The ground-state spin of spins 5/2 on a triangulated polyhedron with 11 vertices

All 11 sites have spin s = 5/2. H = Σ J Sᵢ·Sⱼ over 27 bonds:
J = 1 on the path 1–2–…–11, 1–6, 1–7, 2–4, 2–6, 2–7, 2–10, 3–9, 3–10, 4–6, 4–9, 5–8, 5–9, 6–8, 7–10, 7–11, 8–11, 9–11
Without diagonalizing, which total spin from 1/2 to 55/2 has the least energy E(S)? M is the total Sᶻ.

Bounds are rounded outwards (lower ones down, upper ones up). Differences and the percentage come from the printed bounds.

Lieb–Mattis fails on the loop 1–2–6–1, with its 3 antiferromagnetic bonds. A best collinear state turns 2, 5, 7, 9 down and frustrates 9 bonds, for an energy −168.75 + 2×56.25 = −56.25 and |M| = 15/2. Others tie with it at |M| = 5/2.

S(A) sums the spins on the sites A, and a ⊗ b → c gives the sizes of two spins and of their sum. In a coupled state Sᵢ acts as gᵢS(A) (projection theorem), with g = 1 at first. Joining A to B adds the energy K times the product S(A)·S(B), where K = Σ J gᵢgⱼ over the bonds between them:
  Align S(1,4,10) to 15/2: g = 1/3.
  Align S(2,5,11) to 15/2: g = 1/3.
  Align S(6,7,9) to 15/2: g = 1/3, inner bonds 1×6.25 = 6.25.
  S(1,4,10) with S₃, 15/2 ⊗ 5/2 → 5: product (30 − 63.75 − 8.75)/2 = −21.25, K = 2×1×(1/3) = 2/3, energy −85/6; g scales by (63.75 − 21.25)/30 = 17/12 and −5/12.
  S(1,3,4,10) with S₈, 5 ⊗ 5/2 → 15/2: product (63.75 − 30 − 8.75)/2 = 12.5, K = 0, energy 0; g scales by (30 + 12.5)/63.75 = 2/3 and 1/3.
  S(1,3,4,8,10) with S(6,7,9), 15/2 ⊗ 15/2 → 6: product (42 − 63.75 − 63.75)/2 = −42.75, K = 6×1×(17/54)×(1/3) + 1×(−5/18)×(1/3) + 3×1×(1/3)×(1/3) = 47/54, energy −893/24; g scales by 1/2 and 1/2.
  S(1,3,4,6…10) with S(2,5,11), 6 ⊗ 15/2 → 3/2: product (3.75 − 42 − 63.75)/2 = −51, K = 5×1×(17/108)×(1/3) + 1×(−5/36)×(1/3) + 8×1×(1/6)×(1/3) = 107/162, energy −1819/54.
So min E ≤ 6.25 − 85/6 − 893/24 − 1819/54 < −78.810, with S = 3/2. A matrix-product state certifies E(3/2) ≤ −83.97. Any sector with a lower bound above that is out.

Split H − 7.5M into solvable pieces, whose minima add up to a lower bound. M′ is a piece's own M:
  0.2 S₁·S₂ − 0.6M′ is least at 5/2 ⊗ 5/2 → 2: 0.2×(−5.75) − 0.6×2 = −2.35; likewise S₁·S₆ and S₁·S₇
  0.1 S₂·S(1,4) − 0.45M′ is least at 5/2 ⊗ 5 → 7/2: 0.1×(−11.5) − 0.45×(7/2) = −2.725; likewise S₂·S(1,10), S₆·S(1,4), S₆·S(1,8), S₇·S(1,8) and S₇·S(1,10)
  0.25 S(2,3,4)² − 1.75M′ is least at spin 5/2: 0.25×8.75 − 1.75×(5/2) = −2.1875; likewise S(2,3,10)², S(4,5,6)², S(5,6,8)², S(7,8,11)² and S(7,10,11)²
  0.2 S(2,4,6)² − 0.6M′ is least at spin 1/2: 0.2×0.75 − 0.6×(1/2) = −0.15; likewise S(2,7,10)² and S(6,7,8)²
  0.25 S(3,4,9)² − 1.25M′ is least at spin 3/2: 0.25×3.75 − 1.25×(3/2) = −0.9375; likewise S(3,9,10)², S(4,5,9)², S(5,8,9)², S(8,9,11)² and S(9,10,11)²
  0.3 S(1,2,6,7)² − 1.3M′ is least at spin 2: 0.3×6 − 1.3×2 = −0.8
Bonds in several pieces get their full J: 0.6 + 0.2 + 2×0.1 = 1 on 1–2; 2×0.5 = 1 on 2–3, 3–4, 3–9, 4–9; 0.5 + 0.4 + 0.1 = 1 on 2–4; 0.6 + 0.4 = 1 on 2–6 (and bonds equivalent by symmetry). The pieces' fields total 1.3 + 3×0.6 + 6×0.45 = 5.8 on 1; 2×1.75 + 1.3 + 3×0.6 + 2×0.45 = 7.5 on 2, 6, 7; 2×1.75 + 2×1.25 = 6 on 3, 5, 11; 2×1.75 + 2×1.25 + 0.6 + 2×0.45 = 7.5 on 4, 8, 10; 6×1.25 = 7.5 on 9. The field missing on single spins costs at most 1.7×(5/2) + 3×1.5×(5/2) = 15.5. Subtract the squares' s(s+1) terms, 105. The sum is −3×2.35 − 6×2.725 − 6×2.1875 − 3×0.15 − 6×0.9375 − 0.8 − 15.5 − 105 = −163.9, so at M = S, E(S) ≥ −163.9 + 7.5S. That reaches −83.97 at S ≈ 10.66, and excludes S ≥ 23/2.

A moment bound minimizes ⟨H⟩ requiring only ⟨O†O⟩ ≥ 0 for spin polynomials O of a given degree (at degree 3, scalars and vectors on connected sites), and that S² acts as S(S+1) in the moments used. Optimality adds two facts about a sector's lowest state: ⟨[H, Sᵢ·Sⱼ×Sₖ]⟩ = 0, and ⟨[O, [H, O]]⟩ ≥ 0 for O = Σ c Sᵢ·Sⱼ. Certified bounds on E(S) (costs are for S = 3/2), with a dash where one wasn't run:
S | multiplets | degree 1 (16 moments, <0.1 s) ≥ | degree 2 (329, 0.2 s) ≥ | + optimality (329, 0.4 s) ≥ | + degree 3 (3407, 17 s) ≥ | trial ≤
1/2 | 727,650 | −100.441 | −85.597 | −85.313 | −84.371 | −83.467
3/2 | 1,394,855 | −101.313 | −86.136 | −85.823 | −84.897 | −83.970
5/2 | 1,949,156 | −101.461 | −85.988 | −85.664 | −84.756 | −83.810
7/2 | 2,352,680 | −100.928 | −85.140 | −84.826 | −83.933 | –
9/2 | 2,586,220 | −99.710 | −83.594 | – | – | –
11/2 | 2,650,165 | −97.800 | −81.349 | – | – | –
13/2 | 2,562,406 | −95.191 | −78.399 | – | – | –
15/2 | 2,353,890 | −91.881 | −74.741 | – | – | –
17/2 | 2,062,830 | −87.867 | −70.368 | – | – | –
19/2 | 1,728,705 | −83.150 | – | – | – | –
21/2 | 1,387,100 | −77.730 | – | – | – | –
The spins not listed are already excluded.

Degree 1 removes S = 19/2 and 21/2; degree 2 removes S = 9/2 to 17/2; optimality removes none; degree 3 removes S = 7/2. E(3/2) is enclosed to 0.927 (1.1% of 83.97). The bounds don't decide among S = 1/2, 3/2 and 5/2. The trial energy for S = 5/2 is 0.16 above that for 3/2, and E(5/2) is enclosed to 0.946.

Uncertified mean ⟨Sᶻᵢ⟩ at M = S = 3/2 in the last relaxation (trial state in brackets): 0.46 (0.29) on {1}, −0.33 (−0.25) on {2,6,7}, 1.37 (1.40) on {3,5,11}, −0.31 (−0.38) on {4,8,10}, −1.16 (−1.12) on {9}. Over all sites they add up to M, apart from rounding.